Grand potential of free fermions on the square lattice with third neighbours at T = 1/2

The infinite square lattice with third neighbours has a site at each integer (r₁,r₂). Bonds join sites that differ by (1,0), (0,1), (2,0) or (0,2). Spinless fermions hop with the one-particle matrix h, whose elements are −1 on every bond, with site energies 1 measured from the chemical potential. With Boltzmann's constant 1, bound W = 1/2 − T ln 2 − Ω, where Ω is the grand potential per site.

Bounds are rounded outwards (lower ones down, upper ones up), and the gaps between them come from the printed numbers.

Over h's eigenvalues ε, Ω = ⟨ε⟩/2 − T⟨ln 2cosh(ε/2T)⟩. So W is the mean of g(x) = (1/2) ln cosh(√x) over the spectrum of x = h². As a sum of T ln(1 + x/ν²) over Matsubara frequencies ν, g has derivatives of alternating sign. The largest absolute row sum of h is 9, so x ≤ 81.

Summing the squares in a row of hᵏ gives the diagonal of h²ᵏ.
h²: 9×1² = 9; h⁴: 9² + 20×2² + 8×1² = 169; h⁶: 4×21² + 4×18² + 13² + 20×6² + 28×3² + 4×2² + 4×1² = 4221; h⁸: 169² + 4×68² + 4×66² + 12×60² + 4×35² + 8×24² + 8×16² + 36×12² + 12×6² + 32×4² + 4×2² + 4×1² = 125385.

For k = 0, 1, …, the moments mₖ = ⟨xᵏ⟩ begin 1, 9, 169, 4221, 125385, 4204129, 153966781, 6013229301. The means of (81 − x)xᵏ begin 72, 560, 9468, 216516, 5952056, 186567668.

A Gauss, Radau or Lobatto rule replaces the spectrum by a few weighted nodes with the same moments up to order K, fixing none, one or both ends of x's range as nodes. The others are the roots of a polynomial that is orthogonal under the weight which vanishes at those ends. The rule integrates a Hermite interpolant of g, whose remainder has one sign, so rules with a node at 0 give lower bounds and the others upper bounds.
K = 1: Lobatto gives (8/9) g(0) + (1/9) g(81), so W ≥ 0.461.
   Gauss gives g(9), so W ≤ 1.155.
K = 2: Radau gives (88/169) g(0) + (81/169) g(169/9), so W ≥ 0.872.
   Radau gives (648/659) g(70/9) + (11/659) g(81) ≈ 1.0322 + 0.0693, so W ≤ 1.102.
K = 3: Lobatto gives 0.4800 g(0) + 0.5168 g(2367/140) + 0.003243 g(81) ≈ 0 + 0.883 + 0.013, so W ≥ 0.896.
   Gauss, from the roots of 22x² − 675x + 2357, gives 0.7800 g(4.018) + 0.22000 g(26.664) ≈ 0.5184 + 0.4918, so W ≤ 1.011.
K = 4: Radau, from the roots of 2357x² − 103779x + 843306, gives 0.36479 g(0) + 0.538854 g(10.7512) + 0.096358 g(33.28) ≈ 0 + 0.6971 + 0.2445, so W ≥ 0.941.
   Radau, from the roots of 23006x² − 642942x + 1975371, gives 0.73982 g(3.5143) + 0.25942 g(24.432) + 0.00076267 g(81) ≈ 0.4457 + 0.5512 + 0.0032, so W ≤ 1.001.
K = 5: Lobatto, from the roots of x² − 40.599x + 299.78, gives 0.3425 g(0) + 0.5343 g(9.703) + 0.12297 g(30.896) + 0.0001996 g(81) ≈ 0 + 0.6475 + 0.2991 + 0.0008, so W ≥ 0.947.
   Gauss, from the roots of 76907x³ − 4451215x² + 60192231x − 114099191, gives 0.6066 g(2.258) + 0.3502 g(17.02) + 0.04324 g(38.60) ≈ 0.2602 + 0.6011 + 0.1193, so W ≤ 0.981.

Gaps are relative to the last row's midpoint, W ≈ 0.967, and some odd K are skipped.
K | W ≥ | W ≤ | gap/W
6 | 0.959 | 0.978 | 2.0%
7 | 0.960 | 0.972 | 1.2%
8 | 0.9646 | 0.9704 | 0.60%
10 | 0.9662 | 0.9683 | 0.22%
12 | 0.96680 | 0.96750 | 0.072%
14 | 0.96698 | 0.96724 | 0.027%
16 | 0.967057 | 0.967148 | 0.0094%
18 | 0.967081 | 0.967115 | 0.0035%
20 | 0.967090 | 0.967103 | 0.0013%
These rules and 20 exact moments took 0.2 s. The high-temperature series begins 9/4 − 169/24 + 469/10 − 142103/336 ≈ −380.8, with growing terms. At K = 8, knowing only x ≤ 162 gives W ≤ 0.9707, and having no ceiling W ≤ 0.9711, which multiply the gap by 1.1 and 1.1.

The derivatives of ½√x tanh(√x/2T) and of √x alternate too. At K = 20, the first gives the energy −0.72874 ≤ ⟨H − μN⟩ ≤ −0.72862 per site, hence for the entropy s = (⟨H − μN⟩ − Ω)/T, 0.16984 ≤ s ≤ 0.17012. The second gives −0.777 ≤ Ω ≤ −0.763 at T = 0.